Two bosons in a double well, in one dimension

Two bosons (ħ = m = 1) move in the continuum on the whole line, in the potential v(x) = −4 exp(−(x + 1.5)²) − 4 exp(−(x − 1.5)²). They have the softened dipolar repulsion w(r) = 2/(r² + 1)^(3/2). E is the lowest level, and E′ the second level.

Bounds, including those on v, orbital energies and Onsager's cost, are rounded outwards (lower ones down, upper ones up). Tabulated gaps come from the printed numbers.

Cutting the line at ±7 with Neumann conditions can only lower E, and v ≥ −0.001 outside. With one or two particles out there, their repulsion dropped and the rest bounded as below, the energy is at least −2.814 − 0.001 = −2.815 or −2 × 0.001 = −0.002. So a lower bound for |x| < 7 holds on the whole line, up to −2.815.

Inside the cuts, orbitals 1 to 3 have energies of at least −2.814, −2.755, −1.006. Dropping w gives E ≥ −2 × 2.814 = −5.628.

Onsager: w is positive definite, so the two particles with countercharges 0.7 and 0.7 at −1.5 and 1.5 have energy ≥ 0, self-terms included. In place of their repulsion, v gains 0.7w(|x + 1.5|) + 0.7w(|x − 1.5|), at a cost of ½(2 + 0.7² + 0.7²)w(0) + 0.49w(3) ≤ 3.011. The new levels inside the cuts give E ≥ −2 × 1.697 − 3.011 = −6.405, worse than dropping w.

A preliminary trial state gives E ≤ −5.48. Bazley's inequality w ≥ P[P(w + c)⁻¹P]⁻¹P − c holds for any projection P and shift c > 0. If P keeps the orbital products with energy under the cutoff −5.48 + c, all others stay at or above −5.48, and a finite matrix gives the bound. For the orbitals (1,1) alone, ⟨w⟩ ≈ 0.722 would become 1/0.3927 − 2 ≈ 0.546 at c = 2. The cutoff −3.48 keeps five states and gives −5.485. The final trial state's main configurations in the first eight orbitals have these uncertified weights.
orbitals | energy | in that matrix's lowest state | in the final trial state
(1,1) | −2 × 2.814 = −5.628 | 0.5515 | 0.5504
(2,2) | −2 × 2.755 = −5.510 | 0.4469 | 0.4478
(1,3) | −2.814 − 1.006 = −3.820 | 0.0016 | 0.0016
all others | – | under 0.0005 | 0.0002

Rayleigh–Ritz with walls at ±7 gives upper bounds, and gaps are relative to w's effect, 0.144.
c | cutoff | Neumann states | lower | upper | gap | time
2 | −3.48 | 5 | −5.4842 | −5.4830 | 0.83% | 30 ms
3 | −2.48 | 13 | −5.48386 | −5.48326 | 0.42% | 30 ms
5 | −0.48 | 32 | −5.483769 | −5.483746 | 0.016% | 30 ms
10 | 4.52 | 117 | −5.4837636 | −5.4837607 | 0.0020% | 40 ms
So −5.4837636 ≤ E ≤ −5.4837607. Even without w, the enclosures of the orbital energies would leave a gap of 1.1×10⁻⁶. Removing one particle leaves one particle in [−2.81366, −2.81365], costing 2.6701007 to 2.6701136.

The same method encloses the other states.
state | bound without w (inside the cuts) | main orbitals and weight | lower | upper | minus E
second level | −5.569 | (1,2), 96% | −4.2877485 | −4.2877416 | [1.1960122, 1.1960220]
third level | −5.510 | (2,2), 53% | −4.2776833 | −4.2776767 | [1.2060774, 1.2060869]

Other repulsions give:
w | E | E′ − E
0.2/(r² + 1)^(3/2) | [−5.58271, −5.58270] | [0.15097, 0.15099]
0.5/(r² + 1)^(3/2) | [−5.55661, −5.55660] | [0.32610, 0.32613]
1/(r² + 1)^(3/2) | [−5.52928, −5.52927] | [0.62603, 0.62605]
3/(r² + 1)^(3/2) | [−5.44159, −5.44158] | [1.67557, 1.67560]